Choosing moments to bound the energy of a C₁₂H₁₂ hydrocarbon with one octagon in the Pariser–Parr–Pople model

The molecule is C₁₂H₁₂, with the SMILES C=CC=CC1=CC=CC=CC=C1. Its 12 carbons, numbered in that order, have one π orbital each, and the 12 bonds are 1–2–…–12 and 5–12. The Hamiltonian is H = −Σ tᵢⱼhᵢⱼ + U Σ nᵢ↑nᵢ↓ + Σ Vᵢⱼ(nᵢ − 1)(nⱼ − 1), where hᵢⱼ = Σσ (c†ᵢσ cⱼσ + h.c.) hops along a bond. The hopping tᵢⱼ is 2.6 eV on 1–2 and 3–4, 2.2 eV on 2–3 and 4–5, and 2.4 eV on the other bonds, with U = 8 eV. The geometry is idealized as flat, with bonds of 1.4 Å, regular rings, radial bonds from the rings and 120° angles in the chains; 1–2–3–4, 2–3–4–5 and 3–4–5–12 are trans. The last sum has each pair of atoms once. At r Å apart, Vᵢⱼ is the screened form U/(2√(1 + 0.6117r²)) rounded to 0.01 eV, which at the shortest distances gives 2.70 eV at 1.40 Å, 1.93 eV at 2.328 Å and 1.87 eV at 2.42 Å.

E₀ is the lowest energy of this finite lattice model with 12 π electrons. Which of 11 families of constraints raise a lower bound on it most cheaply?

Bounds are rounded outwards (lower ones down, upper ones up). Unless stated otherwise, gaps and percentages come from the printed numbers.

The Hückel levels are ±5.083, ±4.160, ±3.400, ±3.394, ±1.752 and 0 (twice) eV, so 12 free electrons leave an open shell, with two in the two orbitals at 0 eV, at a total of −35.58 eV. With the interaction, the best determinant found, which breaks spin symmetry with |n↑ − n↓| up to 0.54, gives E₀ ≤ −20.709 eV, and a Lanczos vector of spin 0 over 853,776 determinants gives E₀ ≤ −22.838 eV. Their difference, 2.129 eV, serves as the correlation energy.

A ground state makes the matrix ⟨A†B⟩ positive semidefinite for A, B in any list of operators, and has ⟨A†(Σnᵢ − 12)⟩ = 0, so the least ⟨H⟩ under these conditions is a lower bound. The first list has 1, cᵢσ, nᵢ, nᵢ↑nᵢ↓, cᵢ↑cᵢ↓, the spins Sᵢ and their adjoints. Averaging over spin rotations and particle–hole conjugation leaves 312 unknown moments, and the bound is −35.576 eV, which up to rounding is no better than dropping the interaction. No state has the optimal moments found. They make atom 2 empty, single and double with probabilities p₀ = 0.000, p₁ = 1.000 and p₂ = 0.000, for which Cauchy–Schwarz limits √(⟨h₁₂⟩² + ⟨h₂₃⟩²) to √(8p₁)(√p₀ + √p₂) = 0.00, yet they have √(1.775² + 0.879²) = 1.98.

At atom 5 the equations of motion are
  [c₅↑, H] = −2.2c₄↑ − 2.4c₆↑ − 2.4c₁₂↑ + 8n₅↓c₅↑ + φc₅↑,
  [n₅↓c₅↑, H] = 8n₅↓c₅↑ + φn₅↓c₅↑ − 2.2(n₅↓c₄↑ − S⁻₅c₄↓ + c†₄↓c₅↑c₅↓) − 2.4(n₅↓c₆↑ − S⁻₅c₆↓ + c†₆↓c₅↑c₅↓) − 2.4(n₅↓c₁₂↑ − S⁻₅c₁₂↓ + c†₁₂↓c₅↑c₅↓),
where φ = 2.7(n₄ − 1) + 2.7(n₆ − 1) + 2.7(n₁₂ − 1) + 1.87(n₃ − 1) + … is the potential of the other atoms.
They suggest some of these 11 candidates, each taken together with adjoints, spin-rotated images and i ↔ j:
- Hubbard operators: nᵢ↓cᵢ↑ on the 12 atoms
- bond hops: c†ᵢσ cⱼσ′ on the 12 bonds
- spin-dressed electrons: Sᶻᵢcⱼ↑ + S⁻ᵢcⱼ↓ on the 12 bonds
- charge-dressed electrons: nᵢcⱼ↑ on the 12 bonds
- pair-dressed holes: c†ⱼ↓cᵢ↑cᵢ↓ on the 12 bonds
- electron triples: cᵢ↑cᵢ↓cⱼ↑ on the 12 bonds
- distant spin dressings: Sᶻᵢcₖ↑ + S⁻ᵢcₖ↓ on the 13 pairs i, k two bonds apart
- distant pair dressings: c†ₖ↓cᵢ↑cᵢ↓ on the 13 pairs i, k two bonds apart
- two-site density matrices: ρ ⪰ 0 on the 12 bonds
- three-site density matrices: ρ ⪰ 0 on the 13 connected triples
- stationarity conditions: ⟨[H, A†B]⟩ = 0, true of any eigenstate, for A and B of the form cᵢ↑ or nᵢ↓cᵢ↑

Each round tries every candidate left. The table gives the share of the remaining gap that it closes, and in brackets the moments that it adds. Of those that close at least 2% and a third of the round's largest share, the best per added moment is kept. A row ends when its family is kept. We stop after six rounds. Figures for sets whose bounds aren't printed use unrounded values.

candidate | round 1 | round 2 | round 3 | round 4 | round 5 | round 6
Hubbard operators | 76% (96) | 67% (84)
bond hops | 80% (371) | 72% (371) | 33% (371) | 42% (358)
spin-dressed electrons | 0% (251) | 32% (239) | 42% (359)
charge-dressed electrons | 49% (251) | 29% (239) | 33% (359) | 29% (571) | 14% (558) | 9% (506)
pair-dressed holes | 43% (226) | 21% (226) | 6% (346) | 2% (584) | 8% (558) | 8% (506)
electron triples | 0% (157) | 6% (145) | 0% (145) | 0% (145) | 0% (132) | 0.1% (106)
distant spin dressings | 0% (280) | 10% (280) | 23% (410) | 11% (670) | 11% (644) | 6% (644)
distant pair dressings | 0% (298) | 6% (298) | 15% (428) | 4% (686) | 5% (686) | 5% (634)
two-site density matrices | 29% (12)
three-site density matrices | 66% (480) | 53% (468) | 29% (442) | 32% (377) | 21% (325)
stationarity conditions | 0% (132) | 0% (132) | 0% (132) | 0% (132) | 0% (132) | 0% (132)

round | added | moments | largest block | seconds for the kept set | E₀ ≥ | gap/correlation energy
1 | two-site density matrices | 324 | 13 | 0.3 | −31.912 | 426%
2 | Hubbard operators | 408 | 24 | 0.5 | −25.825 | 140%
3 | spin-dressed electrons | 767 | 48 | 1.0 | −24.570 | 81%
4 | bond hops | 1125 | 48 | 1.8 | −23.845 | 47%
5 | three-site density matrices | 1450 | 48 | 3.5 | −23.632 | 37%
6 | charge-dressed electrons | 1956 | 72 | 6.4 | −23.562 | 34%

The spin-dressed electrons work together with the two-site density matrices: they raise the bound by under 0.001 eV in round 1, but by 2.939 eV in round 2. Once the Hubbard operators are in, the gain from bond hops falls from 6.496 eV to 0.988 eV. Leaving one family out of the final set multiplies its gap by 1.00 (two-site density matrices), 1.36 (Hubbard operators), 1.97 (spin-dressed electrons), 1.36 (bond hops), 1.20 (three-site density matrices) and 1.10 (charge-dressed electrons).

Here are some uncertified moments of the optima found, beside the trial state's. Some spin correlations are left out.

moment | round 1 | round 2 | round 6 | trial state
⟨n₁↑n₁↓⟩ | 0.077 | 0.117 | 0.132 | 0.136
⟨n₂↑n₂↓⟩ | 0.077 | 0.151 | 0.156 | 0.157
⟨n₃↑n₃↓⟩ | 0.061 | 0.140 | 0.150 | 0.155
⟨n₄↑n₄↓⟩ | 0.061 | 0.144 | 0.153 | 0.158
⟨n₅↑n₅↓⟩ | 0.041 | 0.154 | 0.162 | 0.163
⟨h₁₂⟩ | 1.444 | 1.580 | 1.611 | 1.661
⟨h₂₃⟩ | 1.290 | 0.889 | 0.778 | 0.704
⟨h₃₄⟩ | 1.304 | 1.437 | 1.482 | 1.543
⟨h₄₅⟩ | 1.080 | 0.889 | 0.839 | 0.747
⟨h₅₆⟩ | 1.087 | 1.053 | 1.029 | 1.027
⟨S₁·S₂⟩ | – | – | −0.453 | −0.473
⟨S₂·S₃⟩ | – | – | −0.131 | −0.095
⟨S₃·S₄⟩ | – | – | −0.393 | −0.406
⟨S₄·S₅⟩ | – | – | −0.150 | −0.108

The mean occupations per one-electron orbital, each rounded on its own, are:

level | round 1 | round 2 | round 6 | trial state
−5.083 | 1.996 | 1.975 | 1.940 | 1.944
−4.160 | 1.993 | 1.960 | 1.932 | 1.928
−3.400 | 1.977 | 1.943 | 1.925 | 1.906
−3.394 | 1.999 | 1.944 | 1.927 | 1.903
−1.752 | 1.966 | 1.817 | 1.854 | 1.835
0.000 | 1.000 | 1.000 | 1.000 | 1.000
1.752 | 0.034 | 0.183 | 0.146 | 0.165
3.394 | 0.001 | 0.056 | 0.074 | 0.097
3.400 | 0.023 | 0.057 | 0.075 | 0.094
4.160 | 0.007 | 0.040 | 0.068 | 0.072
5.083 | 0.004 | 0.025 | 0.059 | 0.057

With the multipliers checked in interval arithmetic, the families kept give −23.562 ≤ E₀ ≤ −22.838 eV.